Blume–Emery–Griffiths model on the three-layer fcc(100) film, with J₁, J₁′, J₁″, K₁ and D

The infinite three-layer fcc(100) film consists of the integer points (x, y, z) with x + y + z even and z = 0, 2 (type A) or 1 (type B), with metric R² = x² + y² + z². Each site has a spin S = 0 or ±1, and H = Σ J SᵢSⱼ + Σ K Sᵢ²Sⱼ² + Σ D Sᵢ², counting each pair once, with couplings labelled by symmetry class.

class | R² | example | pairs per site
1 | 2 | (0,0,0) to (1,0,1), A–B | 8/3
1′ | 2 | (0,0,0) to (1,1,0), A–A | 4/3
1″ | 2 | (1,0,1) to (0,1,1), B–B | 2/3

Bound the ground-state energy per site, E₀, for (J₁, J₁′, J₁″, K₁, D) = (−6, −1, 4, 6, −2), (−4, −3, 4, 4, −3) and (3, −1, 3, 1, 7).

With spatial averages Q = ⟨S²⟩, C = ⟨SᵢSⱼ⟩ and X = ⟨Sᵢ²Sⱼ²⟩, the energy per site is E = (8/3)J₁C₁ + (4/3)J₁′C₁′ + (2/3)J₁″C₁″ + (8/3)K₁X₁ + (2/3)DQ_A + (1/3)DQ_B. An inequality that holds in every state of a small cluster can be averaged over all the cluster's symmetry images. That makes it a linear constraint on these moments in any configuration, periodic or not. Below, a, b, c, … are the values on a cluster's sites, in order, and brackets give the classes of their pairs. Each step adds a constraint that the last optimum violates, and minimizes E again. The steps were picked from a wider search, with the final certificate known.

For (−6, −1, 4, 6, −2), E = −(4/3)Q_A − (2/3)Q_B − 16C₁ − (4/3)C₁′ + (8/3)C₁″ + 16X₁. Term by term, E ≥ −22 at the moments (Q_A, Q_B, C₁, C₁′, C₁″, X₁) = (1, 1, 1, 1, −1, 0).
On the pair a (0,0,0), b (1,0,1) [types AB; in class 1], −ab + a²b² ≥ 0 in all 3² states, so L₁ = −C₁ + X₁ ≥ 0. It was −1 at the last optimum; now linear programming gives E ≥ −6 at (1, 1, 1, 1, −1, 1).
On the equilateral triangle a (0,0,0), b (1,0,1), c (0,1,1) [types ABB; ab, ac in class 1; bc in 1″], b² + c² − ab − ac + 2bc ≥ 0 in all 3³ states, so L₂ = Q_B − C₁ + C₁″ ≥ 0. It was −1, but (1, 1, 0, 1, −1, 0) still reaches −6.
On the sites of L₁, −a² − b² + a²b² ≥ −1 in all 3² states, so L₃ = 1 − Q_A − Q_B + X₁ ≥ 0. It was −1; now E ≥ −14/3 at (0, 1, 0, 1, −1, 0).
On (0,0,0), (1,1,0) [types AA; in class 1′], the integer N = b−a has ⟨N⟩ = 0 and ⟨N²⟩ = 2Q_A − 2C₁′, so N(N−1) ≥ 0 gives L₄ = Q_A − C₁′ ≥ 0. It was −1; now E ≥ −10/3 at (1, 1, 1, 1, 0, 1).
The certificate is E + 10/3 = (40/3)L₁ + (8/3)L₂ + (8/3)L₃ + (4/3)L₄ + (2/3)(1 − Q_B), in which no term is negative. From above, a search of periodic cells suggests S = −1 where 2x + z ≡ 1 mod 4; S = +1 for 3; otherwise S = 0 (6-site cell). Per cell SᵢSⱼ sums to 0 over 16, 0 over 8 and −4 over 4 pairs, and the moments are (0, 1, 0, 0, −1, 0), so E₀ = −10/3.
Relative to the ordering energy (a uniformly random configuration’s energy minus this one’s), 52/9 + 10/3 = 82/9, the gap went 205%, 29%, 29%, 15%, 0, and dropping one constraint reopens it to 146% (L₁), 29% (L₂), 29% (L₃) or 15% (L₄). The simpler choice of S = +1 everywhere has moments (1, 1, 1, 1, 1, 1), so the certificate's nonzero term is L₂ = 1, and it lies (8/3)·1 = 8/3 above the lower bound.

For (−4, −3, 4, 4, −3), E = −2Q_A − Q_B − (32/3)C₁ − 4C₁′ + (8/3)C₁″ + (32/3)X₁. With L₁ to L₄, E ≥ −7 at (1, 1, 1, 1, 0, 1).
On the sites of L₂, 2a² + b² + c² − 2ab − 2ac + 2bc − a²b² − a²c² ≥ 0 in all 3³ states, so L₅ = Q_A + Q_B − 2C₁ + C₁″ − X₁ ≥ 0. It was −1; now E ≥ −13/2 at (1, 1/2, 1/2, 1, 0, 1/2).
The certificate is E + 13/2 = (15/2)L₁ + (13/6)L₂ + (11/3)L₃ + (7/6)L₄ + (1/2)L₅ + (17/6)(1 − C₁′). Take S = 0 where 2x + z ≡ 1 mod 4; otherwise S = +1 (6-site cell). Per cell SᵢSⱼ sums to 8 over 16, 8 over 8 and 0 over 4 pairs, which matches the optimum, so E₀ = −13/2.
Relative to the ordering energy, 74/27 + 13/2 = 499/54, the gap went 5.4%, 0, and dropping one constraint reopens it to 81% (L₁), 23% (L₂), 34% (L₃), 13% (L₄) or 5.4% (L₅). For general couplings the multipliers are (8K₁ + D − 8J₁ − 4J₁″)/6 on L₁, (8J₁ + 4J₁″ + 8K₁ + D)/6 on L₂, (2J₁″ − D)/3 on L₃, (8J₁ + 4J₁″ + 8K₁ + 3D)/6 on L₄, (−8J₁ − 8K₁ − D)/6 on L₅ and (−8J₁ − 8J₁′ − 4J₁″ − 8K₁ − 3D)/6 on (1 − C₁′). Varying J₁′ alone, the proof holds for J₁′ ≤ −7/8. Above −7/8 the structure is beaten by S = −1 where 2x + z ≡ 1 mod 4; S = +1 for 3; otherwise S = 0 (6-site cell), with moments (0, 1, 0, 0, −1, 0).

For (3, −1, 3, 1, 7), E = (14/3)Q_A + (7/3)Q_B + 8C₁ − (4/3)C₁′ + 2C₁″ + (8/3)X₁. With L₁ to L₅, E ≥ −10 at (0, 0, −1, 0, −1, 0).
On the sites of L₁, ab + a²b² ≥ 0 in all 3² states, so L₆ = C₁ + X₁ ≥ 0. It was −1; now E ≥ −22/3 at (0, 0, −1, 0, −1, 1).
On the sites of L₁, a² − a²b² ≥ 0 in all 3² states, so L₇ = Q_A − X₁ ≥ 0. It was −1; now E ≥ −4 at (1, 0, −1, 1, −1, 1).
On the sites of L₁, b² − a²b² ≥ 0 in all 3² states, so L₈ = Q_B − X₁ ≥ 0. It was −1; now E ≥ −11/6 at (1/2, 1/2, −1/2, 1/2, −1, 1/2).
On (1,0,1), (0,1,1) [types BB; in class 1″], a² + b² + 2ab ≥ 0 in all 3² states, so L₉ = Q_B + C₁″ ≥ 0. It was −1/2; now E ≥ −5/3 at (1, 1, −1, 1, −1, 1).
On the sites of L₂, b² + c² + ab + ac + 2bc ≥ 0 in all 3³ states, so L₁₀ = Q_B + C₁ + C₁″ ≥ 0. It was −1; now E ≥ 0 at (0, 0, 0, 0, 0, 0).
The certificate is E = (4/3)L₄ + 6L₆ + (10/3)L₇ + 2L₁₀ + (1/3)Q_B. Take S = 0 everywhere. Per cell SᵢSⱼ sums to 0 over 8, 0 over 4 and 0 over 2 pairs, which matches the optimum, so E₀ = 0.
Relative to the ordering energy, 158/27, the gap went 171%, 125%, 68%, 31%, 28%, 0, and dropping one constraint reopens it to 23% (L₄), 103% (L₆), 51% (L₇) or 28% (L₁₀). For general couplings the multipliers are −4J₁′/3 on L₄, (8J₁ − 2J₁″)/3 on L₆, (8J₁ − 2J₁″ − 8K₁)/3 on L₇, 2J₁″/3 on L₁₀, (4J₁′ + 2J₁″ + 8K₁ + 2D − 8J₁)/3 on Q_A and (D − 2J₁″)/3 on Q_B. Varying J₁′ alone, the proof holds for −1 ≤ J₁′ ≤ 0.

The searches whose results were kept took 0.2 s.